Ground-state energy of a 5:1 mixture of point ions with Z = 1 and 13 in 3 dimensions

Classical point ions of the species P and Q, with charges Z = 1 and 13, fill space in the proportions 5:1. The pair energy is Z_i Z_j/r. A rigid background of charge density −1 neutralizes them, so a formula unit takes the volume 18. Bound E₀, the infimum of the energy per formula unit P₅Q over all periodic arrangements, with any cell.

Bounds are rounded outwards (lower ones down, upper ones up). Gaps and other differences come from the printed bounds.

Spread each charge over a ball of radius a. That can only lower the repulsions, and the smeared system's field energy is nonnegative. Undoing the self-energy and the change in the background's attraction leaves −3Z²/(5a) − 2πZa²/5 per particle (Onsager, Lieb and Narnhofer). With one radius for all, the best volume is ΣZ²/ΣZ = 174/18, so a = 1.321 and E₀ ≥ −118.51 (bounds use the unrounded a). It's better to let each cover just the background that it neutralizes, which gives −0.9Z²/a:
species | a | bound per particle | number
P | 0.62035 | −1.45080 | 5
Q | 1.4587 | −104.27439 | 1
The sum is E₀ ≥ −111.529.

Neutral crystals can coexist as thick slabs, and their energies add. The table gives Ewald energies per particle. It has the pure crystals and the best compounds tried (overall or for this composition), whose free parameters are tuned within a range.
formula | structure type | if unmixed | change | value, at most
P | bcc | – | – | −1.44423
Q | bcc | – | – | −103.80274
PQ | rock salt | −52.62349 | −0.16 | −52.78284
PQ | NiAs (c/a = 1.63) | −52.62349 | −0.16 | −52.78235
P₂Q | AlB₂ (c/a = 0.96) | −35.56373 | −0.015 | −35.57904
P₅Q | CaCu₅ (c/a = 0.85) | −18.50398 | 0.12 | −18.38247
P₆Q | CaB₆ | −16.06687 | −0.053 | −16.11946
The lowest combination with the right composition is (1/5) PQ + (4/5) P₆Q, with E ≤ −111.3821. Here PQ is Fm-3m with a = 3.826, P at (0, 0, 0), Q at (1/2, 1/2, 1/2). Here P₆Q is Pm-3m with a = 2.668, Q at (0, 0, 0), P at (0.204, 1/2, 1/2). This state is 0.1469 above the better smearing bound. Overlaps account (from unrounded values) for 2.5% (P–P), 4.2% (P–Q) and 19.5% (Q–Q), and field energy for the rest.

More generally, replace each pair energy by a smooth h_ij(r) that is no larger. If the matrix of Fourier transforms ĥ_ij(k) is positive semidefinite, the sum of h over all pairs and self-pairs is a sum of squares over k, so keeping k = 0 alone gives E₀ ≥ [Σ n_i n_j ∫(h_ij − v_ij)/18 − Σ n_i h_ii(0)]/2, where n = 5, 1 and v_ij is the true pair energy. A semidefinite program takes h_ij as a Gaussian-smoothed pair energy plus a polynomial in r² times a Gaussian, and interval arithmetic verifies it. Its dual is the relaxed optimum, a set of neighbour shells (uncertified, and counted only above 0.02 neighbours) that no crystal need have. The uniform balls aren't among these functions, which is why a low degree can do worse. The table has the nearest shell of each kind of pair. Gaps are relative to the size of the upper bound.
method | P around P | Q around P | Q around Q | lower bound | gap | seconds (per Gaussian width)
one radius | – | – | – | −118.51 | 6.4% | –
own radii | – | – | – | −111.529 | 0.13% | –
degree 3 | 17.9 at 1.21 | – | – | −112.128 | 0.67% | 0.2
degree 7 | 4.05 at 1.11 | 4.61 at 1.95 | 8.53 at 2.78 | −111.490 | 0.097% | 0.3
degree 15 | 4.49 at 1.13 | 4.28 at 1.94 | 7.94 at 2.75 | −111.4477 | 0.059% | 0.5
degree 25 | 4.69 at 1.13 | 4.2 at 1.94 | 7.95 at 2.75 | −111.4440 | 0.056% | 1.0
So −111.4440 ≤ E₀ ≤ −111.3821. For comparison, PQ has 12 P around P at 2.71, 6 Q around P at 1.91 and 12 Q around Q at 2.71; P₆Q has 1 P around P at 1.09, 4 Q around P at 1.96 and 6 Q around Q at 2.67.

Do the species mix? For one species with Z = 1 at density 1, the same method proves an energy ε of at least −1.448107 per particle. By scaling, a fully separated state, whatever its crystals, has E ≥ Σ n Z^(5/3) ε ≥ −111.3219, and the pure crystals above give E ≤ −111.0238. The combination above is lower, so mixing saves between 0.0602 and 0.4202 per formula unit.